Is there a gap in a qutrit chain with the moves 02 ↔ 21 and 11 ↔ 12?

Each site of an infinite chain has the states |0⟩, |1⟩, |2⟩, and H = Σhᵢ, where hᵢ acts on 2 consecutive sites as P₁ + P₂ + 2P₃, with orthogonal projectors on
P₁: 2|02⟩ − |21⟩
P₂: |11⟩ − 2|12⟩
P₃: |22⟩
Bound Δ, the infimum of the positive spectrum over all finite defects and domain walls between zero-energy states.

All bounds are rounded outwards (lower ones down, upper ones up). The percentage width comes from the printed bounds.

Up to period 3, the repeating patterns on which no term acts are 0, 01 and 001.

Upper bounds. H maps a finite defect in such patterns only to other shapes and positions of it, and any positive level among these is at least Δ. A search of hundreds of defects for low levels gave these examples:
- …000 11 000… and …000 12 000… form a closed class, which stays in place. On it 5H = [[1,−2], [−2,4]]. Here there is 1 zero mode, and the next level is 1.
- …000 102 000…, …000 121 000…, …000 111 000…, …000 112 000… and …000 122 000… form a closed class, which stays in place. On it 5H = [[4,−2,0,0,0], [−2,5,−2,0,0], [0,−2,2,−2,0], [0,0,−2,5,−2], [0,0,0,−2,14]]. Here the lowest level is at most 0.0200408.

On 3 sites, h₁+h₂ splits the strings on which it acts into connected classes:
002 021 022 211 212 (and 1 more with this spectrum): [[4,−2,0,0,0], [−2,5,0,−2,0], [0,0,14,0,−2], [0,−2,0,2,−2], [0,0,−2,−2,5]]/5, characteristic polynomial 625x⁵ − 3750x⁴ + 7525x³ − 6100x² + 1716x − 32, eigenvalues 0.0200, 0.569, 1.07, 1.45, …
011 012 (and 2 more with this spectrum): [[1,−2], [−2,4]]/5, eigenvalues 0, 1
202 221: [[4,−2], [−2,11]]/5, characteristic polynomial 5x² − 15x + 8, eigenvalues (15 − √65)/10, (15 + √65)/10
220: 2
222: 4

Lower bounds. Let εₘ be the least nonzero level of m consecutive terms with open ends. Terms more than 1 apart commute, so their products are ≥ 0, and ‖h‖ ≤ 2. Squaring the block and adding its translates, as Knabe did, then gives Δ ≥ (mεₘ − 2)/(m − 1), which no length below makes positive. More flexibly, a semidefinite program makes Σᵢⱼhᵢhⱼ/(m − |i − j|) − γΣhᵢ/m + Y⊗1 − 1⊗Y ≥ 0 on the block, where Y acts on the excited states of m − 1 terms, within each class of strings that they connect. Over all translates Y cancels and only distant products are missing, so H² ≥ γH and Δ ≥ γ.
m | largest matrix | εₘ ≥ | in the class of | unknowns in Y | γ | seconds
2 | 5 | 0.0200 | 002 | 3 | fails (≈ −0.68) | 0.04
3 | 13 | 0.0200 | 0020 | 38 | 0.0179 | 0.2
4 | 34 | 0.0200 | 00102 | 260 | 0.0200407 | 0.3
5 | 89 | 0.0200 | 000102 | – | not run | 0.09
6 | 233 | 0.0200 | 0000102 | – | not run | 0.2

What mattered at m = 4. Each version of that inequality is limited by a worst block state (uncertified), whose products at distance 0, 1, … add up to about the best γ, in units of its energy. With Y = 0 it has 30, 27, 28, 15% of its energy on successive terms (averaged over degenerate states), whereas Y forces equal shares.
version | % of its energy in the leading parts of h | products by distance | γ
Y = 0 | P₂: 55, P₃: 30, P₁: 15 | 1.298, −1.696, ≈0, ≈0 | none
no products beyond distance 1 | P₂: 52, P₃: 28, P₁: 20 | 1.285, −1.396 | none
full | P₂: 75, P₃: 25, the rest: <1 | 1.2542, −1.2341, ≈0, ≈0 | 0.0200407

So 0.0200407 ≤ Δ ≤ 0.0200408, a width of under 0.001% of the upper bound.